The order of levels in a quartic potential in three dimensions

(a) A particle in three dimensions has H = −∇² + V with V = 9r⁴ (ħ²/2m = 1). Let E(n, ℓ) be the level with n radial nodes and angular momentum ℓ ≥ 0. Place E(1, 0) among the nodeless levels E(0, ℓ).
(b) Place E(1, 1) among the nodeless levels E(0, ℓ). The rest is as in (a).

Bounds are rounded outwards (lower ones down, upper ones up). Percentages come from the rounded numbers as printed.

(a) Sector ℓ = 0. Here ∇²ψ = ψ″ + 2ψ′/r, with weight r². The harmonic potential V₀ = 16r² has levels eₙ = 4(4n + 3). Since
  V − V₀ + 64/9 = 9r⁴ − 16r² + 64/9 = 9(r² − 8/9)² ≥ 0
min–max gives E(1, 0) ≥ 28 − 64/9 = 188/9.

Take φ = e^(−9r²/4) and the orthogonal χ = (r² − 1/3)φ. Matrix elements are taken as (g, Hh) = ∫(g′h′ + Vgh). Averaging over the normalized φ², ⟨rⁿ⁺²⟩/⟨rⁿ⟩ = (n + 3)/9, so ⟨r²⟩ = 1/3, ⟨r⁴⟩ = 5/27, ⟨r⁶⟩ = 35/243 and ⟨r⁸⟩ = 35/243. Then
  (φ, Hφ) = ⟨9r⁴ + 81r²/4⟩ = 5/3 + 27/4 = 101/12
  (φ, Hχ) = ⟨9r⁶ + 69r⁴/4 − 63r²/4⟩ = 35/27 + 115/36 − 21/4 = −41/54
  (χ, Hχ) = ⟨9r⁸ + 57r⁶/4 − 61r⁴/2 + 49r²/4⟩ = 35/27 + 665/324 − 305/54 + 49/12 = 289/162
  ‖χ‖² = ⟨r⁴ − 2r²/3 + 1/9⟩ = 5/27 − 2/9 + 1/9 = 2/27
The Ritz values solve (E − 101/12)(E − 289/12) = 1681/216, so E(0, 0) ≤ 65/4 − √((47/6)² + 1681/216) = 65/4 − √89610/36 < 7.94 and E(1, 0) ≤ 65/4 + √((47/6)² + 1681/216) = 65/4 + √89610/36 < 24.57.

Sector ℓ = 1, where ψ = rf(r) times a harmonic and the weight is r⁴. The state f = e^(−ar²/2) has ⟨rⁿ⁺²⟩/⟨rⁿ⟩ = (n + 5)/(2a), and kinetic energy 5a/2. So ⟨H⟩ = 5a/2 + 315/(4a²), which has a minimum near a = 3.98, and a = 4 gives E(0, 1) ≤ 10 + 315/64 = 955/64 < 14.93.

Sector ℓ = 3, where ψ = r³f(r) times a harmonic and the weight is r⁸. Here H ≥ inf U with U = V + div W − W² and div W = W′ + 8W/r. For W = 4r,
  div W = 36 and W² = 16r²
  U = 9r⁴ − 16r² + 36
  U − 260/9 = 9r⁴ − 16r² + 64/9 = 9(r² − 8/9)² ≥ 0
so E(0, 3) ≥ 260/9 > 28.88.

So E(0, 1) < E(1, 0) < E(0, 3), with 20.88 ≤ E(1, 0) ≤ 24.57, a width of 23% of its numerical height above E(0, 0). These bounds don't place E(0, 2). Numerically (uncertified), E(1, 0) ≈ 24.222, E(0, 0) ≈ 7.904, E(0, 1) ≈ 14.786, E(0, 2) ≈ 22.553 and E(0, 3) ≈ 31.042.

(b) Sector ℓ = 1. Writing ψ = rYf(r), with Y a spherical harmonic, makes f a radial function in 5 dimensions, with ∇²f = f″ + 4f′/r and weight r⁴. The harmonic potential V₀ = 16r² has levels eₙ = 4(4n + 5). Since
  V − V₀ + 64/9 = 9r⁴ − 16r² + 64/9 = 9(r² − 8/9)² ≥ 0
min–max gives E(1, 1) ≥ 36 − 64/9 = 260/9.

Take φ = √r·e^(−5r²/2) and the orthogonal χ = (r² − 3/5)φ. Averaging over the normalized φ², ⟨rⁿ⁺²⟩/⟨rⁿ⟩ = (n + 6)/10, so ⟨1/r²⟩ = 5/2, ⟨r²⟩ = 3/5, ⟨r⁴⟩ = 12/25, ⟨r⁶⟩ = 12/25 and ⟨r⁸⟩ = 72/125. Then
  (φ, Hφ) = ⟨9r⁴ + 25r² − 5 + 1/(4r²)⟩ = 108/25 + 15 − 5 + 5/8 = 2989/200
  (φ, Hχ) = ⟨9r⁶ + 98r⁴/5 − 30r² + 17/4 − 3/(20r²)⟩ = 108/25 + 1176/125 − 18 + 17/4 − 3/8 = −397/1000
  (χ, Hχ) = ⟨9r⁸ + 71r⁶/5 − 1294r⁴/25 + 133r²/4 − 33/10 + 9/(100r²)⟩ = 648/125 + 852/125 − 15528/625 + 399/20 − 33/10 + 9/40 = 20151/5000
  ‖χ‖² = ⟨r⁴ − 6r²/5 + 9/25⟩ = 12/25 − 18/25 + 9/25 = 3/25
The Ritz values solve (E − 2989/200)(E − 6717/200) = 157609/120000, so E(0, 1) ≤ 4853/200 − √((233/25)² + 157609/120000) < 14.88 and E(1, 1) ≤ 4853/200 + √((233/25)² + 157609/120000) < 33.66.

Sector ℓ = 2, where ψ = r²f(r) times a harmonic and the weight is r⁶. The state f = e^(−ar²/2) has ⟨rⁿ⁺²⟩/⟨rⁿ⟩ = (n + 7)/(2a), and kinetic energy 7a/2. So ⟨H⟩ = 7a/2 + 567/(4a²), which has a minimum near a = 4.33, and a = 4 gives E(0, 2) ≤ 14 + 567/64 = 1463/64 < 22.86.

Sector ℓ = 4, where ψ = r⁴f(r) times a harmonic and the weight is r¹⁰. Here H ≥ inf U with U = V + div W − W² and div W = W′ + 10W/r. For W = 5r,
  div W = 55 and W² = 25r²
  U = 9r⁴ − 25r² + 55
  U − 301/8 = 9r⁴ − 25r² + 139/8 = 9(r² − 25/18)² + 1/72 ≥ 0
so E(0, 4) ≥ 301/8 > 37.62.

So E(0, 2) < E(1, 1) < E(0, 4), with 28.88 ≤ E(1, 1) ≤ 33.66, a width of 26% of its numerical height above E(0, 1). These bounds don't place E(0, 3). Numerically (uncertified), E(1, 1) ≈ 33.349, E(0, 1) ≈ 14.786, E(0, 2) ≈ 22.553, E(0, 3) ≈ 31.042 and E(0, 4) ≈ 40.148.